Ground-space overlaps and the gap of a 5-state chain with a matrix-product ground state

On an infinite chain with the states |0⟩, |1⟩, |2⟩, |3⟩, |4⟩, Ω has amplitudes ⋯A(s₁)A(s₂)⋯, where
A(0) = [[0,0,2], [2,0,0], [0,2,0]]
A(1) = [[2,0,0], [0,1,0], [0,0,−2]]
A(2) = [[0,2,0], [0,0,1], [1,0,0]]
A(3) = [[0,0,2], [1,0,0], [0,−1,0]]
A(4) = [[0,0,1], [−2,0,0], [0,2,0]]
In H = Σhᵢ, each h projects 2 adjacent sites on the kernel of their density matrix in Ω. Bound the bulk gap Δ.

All bounds are rounded outwards (lower ones down, upper ones up). Percentages come from the printed bounds.

The entries of A(s₁)A(s₂) give the 2-site states that occur in Ω:
(1,1): 2|02⟩ + 4|11⟩ + 4|20⟩ + 2|23⟩ − 4|24⟩ + 2|32⟩ + |42⟩
(1,2): 4|00⟩ − 2|03⟩ + 4|04⟩ + 4|12⟩ + 2|21⟩ + 4|30⟩ − 2|33⟩ + 4|34⟩ + 2|40⟩ − |43⟩ + 2|44⟩
(1,3): −4|01⟩ + 4|10⟩ + 4|13⟩ + 2|14⟩ + 2|22⟩ − 4|31⟩ − 2|41⟩
(2,1): 4|01⟩ + 2|10⟩ + |13⟩ − 2|14⟩ + |22⟩ + 2|31⟩ − 4|41⟩
(2,2): 4|02⟩ + |11⟩ + 2|20⟩ − |23⟩ + 2|24⟩ + 2|32⟩ − 4|42⟩
(2,3): 4|00⟩ + 4|03⟩ + 2|04⟩ + |12⟩ − 2|21⟩ + 2|30⟩ + 2|33⟩ + |34⟩ − 4|40⟩ − 4|43⟩ − 2|44⟩
(3,1): 4|00⟩ + 2|03⟩ − 4|04⟩ − 2|12⟩ + 2|21⟩ − 2|30⟩ − |33⟩ + 2|34⟩ + 4|40⟩ + 2|43⟩ − 4|44⟩
(3,2): 2|01⟩ − 4|10⟩ + 2|13⟩ − 4|14⟩ + 2|22⟩ − |31⟩ + 2|41⟩
(3,3): 2|02⟩ + 4|11⟩ + 2|20⟩ + 2|23⟩ + |24⟩ − |32⟩ + 2|42⟩
They span 9 of 25 dimensions. Products of length 2 span all 3×3 matrices and 3 sites have exactly 9 zero-energy states. So on any longer stretch those differ only by their end indices, and Ω is the infinite chain's only one.

Lower bounds. Let εₘ be the least nonzero level of m consecutive terms with open ends. Terms more than 1 apart commute, so their products are ≥ 0, and ‖h‖ ≤ 1. Squaring the block and adding its translates, as Knabe did, then gives Δ ≥ (mεₘ − 1)/(m − 1), which no length below makes positive. A semidefinite program also finds a γ for which H² − γH splits into positive m-term pieces and positive distant products, so Δ ≥ γ.
m | largest matrix | εₘ ≥ | unknowns in the program | γ | seconds
2 | 47 | 0.1014 | 56 | fails (≈ −0.54) | 0.08
3 | 219 | 0.1155 | 2322 | 0.0586 | 7

The transfer map E(X) = ΣA(s)XA(s)ᵀ is [[4,4,9], [9,1,1], [1,9,4]] on X₁₁,X₂₂,X₃₃ and [[2,2,4], [−1,−2,1], [2,4,−4]] on X₁₂,X₂₃,X₃₁ (likewise transposed). From (x − 14)(x² + 5x + 40)(x³ + 4x² − 14x − 4)² = 0 its top eigenvalue is λ = 14, with left eigenvector L = diag(1, 1, 1) and right R = diag(121, 91, 94). The next in modulus is 6.32e^(±0.63πi), so the correlation length is 1.26.

Inner products of n-site ground states are entries of Eⁿ, here block by block:
E²: [[61,101,76], [46,46,86], [89,49,34]]; [[10,16,−6], [2,6,−10], [−8,−20,28]]
E³: [[1229,1029,954], [684,1004,804], [831,711,986]]; [[−8,−36,80], [−22,−48,54], [60,136,−164]]
They fix δ = ‖G_XY G_YZ − G_XYZ‖, where G projects on the zero-energy states of adjacent stretches X, Y, Z. Following Fannes, Nachtergaele and Werner, cover the chain by blocks XY of m terms, s = |X| = |Z| sites apart. Each is at least εₘ(1 − G), and those projectors add up to an operator with gap at least 1 − 2δ. Averaging over the s placements gives Δ ≥ (s/m)εₘ(1 − 2δ):
2+1+2 sites: δ ≤ 0.706, no bound
2+2+2 sites: δ ≤ 0.308, Δ ≥ (2/3)·0.1155·0.384 ≥ 0.0295
Nachtergaele's martingale method instead sorts an excitation by the leftmost site Z at which it leaves the ground space. If YZ has n sites and m terms, X is infinite and δ√n < 1, then Δ ≥ εₘ(1 − δ√n)²/m:
∞+2+1 sites: δ ≤ 0.34, δ√3 ≤ 0.589, Δ ≥ 0.1014·0.411²/2 ≥ 0.00856
∞+3+1 sites: δ ≤ 0.128, δ√4 ≤ 0.256, Δ ≥ 0.1155·0.744²/3 ≥ 0.0213

One site has density matrix [[1224,0,0,436,68], [0,951,0,0,0], [0,0,579,0,0], [436,0,0,588,−236], [68,0,0,−236,942]]/4284. A single mode Σₓe^(ikx)(Oₓ − ⟨O⟩)Ω is orthogonal to Ω, so Δ is at most its energy f/S, where f and S are the Fourier sums over all x of ⟨O₀†HOₓ⟩ and of the connected Cₓ = ⟨O₀†Oₓ⟩. Cₓ and S come from unrounded values. The 9 best distinct bounds from the |s⟩⟨t|, with k the best multiple of π/2 or π/3 for each O:
O | ⟨O⟩ | C₀, C₁, C₂ | f | k | S | Δ ≤
|0⟩⟨1| | 0 | 317/1428, −158/7497, 0.0207 | 0.2291 + 0.007607 cos k | π | 0.3298 | 0.672
|0⟩⟨2| | 0 | 193/1428, 37/1071, 0.00378 | 0.1376 + 0.02201 cos k | 0 | 0.2134 | 0.748
|0⟩⟨3| | 0.102 | 0.127, −0.0180, −0.00788 | 0.1466 − 0.01046 cos k | 2π/3 | 0.1688 | 0.900
|0⟩⟨4| | 1/63 | 0.220, −0.0329, −0.00919 | 0.2212 + 0.001995 cos k | 2π/3 | 0.2869 | 0.768
|1⟩⟨0| | 0 | 2/7, −158/7497, 0.0207 | 0.3033 + 0.003168 cos k | π | 0.3935 | 0.763
|1⟩⟨2| | 0 | 193/1428, 1/1071, 83/9996 | 0.1342 + 0.01199 cos k | π | 0.1601 | 0.764
|1⟩⟨3| | 0 | 7/51, −0.0241, 0.00527 | 0.1210 − 0.04072 cos k | π | 0.2054 | 0.788
|4⟩⟨0| | 1/63 | 0.285, −0.0329, −0.00919 | 0.3214 − 0.01085 cos k | 2π/3 | 0.3528 | 0.927
|4⟩⟨2| | 0 | 193/1428, −128/7497, 0.00988 | 0.16134 − 0.015917 cos k | π | 0.20397 | 0.870
Optimizing a plane wave of one tensor that replaces the A's on 1, 2, 3 sites (36, 180, 900 parameters, 9 s) gives Δ ≤ 0.150, 0.131, 0.129 at k = 31π/48.

So 0.0586 ≤ Δ ≤ 0.129, a width of 55% of the upper bound. Overlapping blocks reach 23% of the upper bound, and the martingale method 17%.